The transverse-field Ising model on an 8-site fragment of the triangular lattice, at Γ = 1.5

With Pauli matrices on 8 sites, H = C − Γ Σ Xᵢ and C = Σ J ZᵢZⱼ over 8 bonds:
J = 1 on 1–3, 2–3, 2–4, 3–5, 4–6, 5–7, 6–7, 7–8
Bound the lowest energy E₀.

Bounds are rounded outwards (lower ones down, upper ones up), and the values g(b) are rounded down before they are summed. Errors come from the printed bounds.

C is least, −8, in 2 configurations, such as {3,4,7} down. So −8 − 8×1.5 = −20 ≤ E₀ ≤ −12, the energy with every X = 1. Give each site half of its bonds' energy, of size at most ½Σ|J|. Xᵢ anticommutes with that, so E₀ ≥ −2×√(1.5² + 0.5²) − 4×√(1.5² + 1²) − 2×√(1.5² + 1.5²) ≥ −14.617.

No off-diagonal element is positive, so E₀ ≥ min Hψ/ψ over configurations, for any ψ > 0 (Barta). Take ψ = r^(C/2) with r = 0.737. If flipping site i raises C by 2bᵢ, then Hψ/ψ = Σ g(bᵢ) with g(b) = −b/2 − 1.5×0.737ᵇ, which is at least −2.101 at b = 3, −1.815 at 2, −1.606 at 1, −1.5 at 0, −1.536 at −1, −1.762 at −2, −2.248 at −3. The worst configuration at each value of C:
C | configurations | down spins of the worst | Hψ/ψ
−8 | 2 | {3,4,7} | 2g(3) + 4g(2) + 2g(1) ≥ −14.674
−6 | 4 | {1,2,5,6} | g(3) + 4g(2) + 2g(1) + g(−1) ≥ −14.109
−4 | 32 | {3,7} | 2g(3) + g(2) + 2g(1) + 2g(0) + g(−2) ≥ −13.991
−2 | 60 | {3,4} | g(3) + 2g(2) + g(1) + 2g(0) + g(−1) + g(−3) ≥ −14.121
0 | 60 | {1,3,4} | 2g(2) + g(1) + 2g(0) + 2g(−1) + g(−3) ≥ −13.556
2 | 60 | {3} | g(3) + g(1) + 2g(0) + g(−1) + 2g(−2) + g(−3) ≥ −14.015
4 | 32 | {4} | g(2) + 2g(0) + 2g(−1) + g(−2) + 2g(−3) ≥ −14.145
6 | 4 | {1} | g(1) + 2g(−1) + 4g(−2) + g(−3) ≥ −13.974
8 | 2 | {} | 2g(−1) + 4g(−2) + 2g(−3) ≥ −14.616
So Barta's bound is E₀ ≥ −14.674.

The eigenvector certifies −13.42766 ≤ E₀ ≤ −13.42765. It has mean X ≈ 0.86, and weight ≈ 0.13 on the 2 minima of C. Optimized Barta and Rayleigh bounds, with sizes counted after symmetry, and errors from that upper end relative to the 1.42765 that it gains below −12:
  log ψ ∝ C (1 parameter): −14.659 (86%) and −13.355 (5.1%)
  a weight per bond (4 parameters): −14.582 (81%) and −13.355 (5.1%)
  + ZᵢZⱼ at distance 2 (10 parameters): −13.742 (22%) and −13.4184 (0.65%)
  + all ZᵢZⱼ (16 parameters): −13.579 (11%) and −13.4260 (0.12%)
  + any function of each bᵢ (17 parameters): −13.524 (6.7%) and −13.4266 (0.074%)
Minimizing ⟨H⟩ subject only to ⟨O†O⟩ ≥ 0 needs no enumeration. It gives −13.558 (9.1%; 53 moments) with O spanned by 1 and single Paulis, −13.558 (9.1%; 87 moments) with bond ZZ too and −13.4364 (0.61%; 387 moments, 0.1 s) with all bond strings.

The two simple lower bounds at other fields, each retuned:
Γ | anticommutation ≥ | r | Barta ≥ | E₀ ≤
0.25 | −8.29 | 0.39 | −8.38 | −8.14
1 | −11.50 | 0.654 | −11.58 | −10.37
3 | −25.45 | 0.85 | −25.46 | −24.67
10 | −80.45 | 0.9513 | −80.46 | −80.20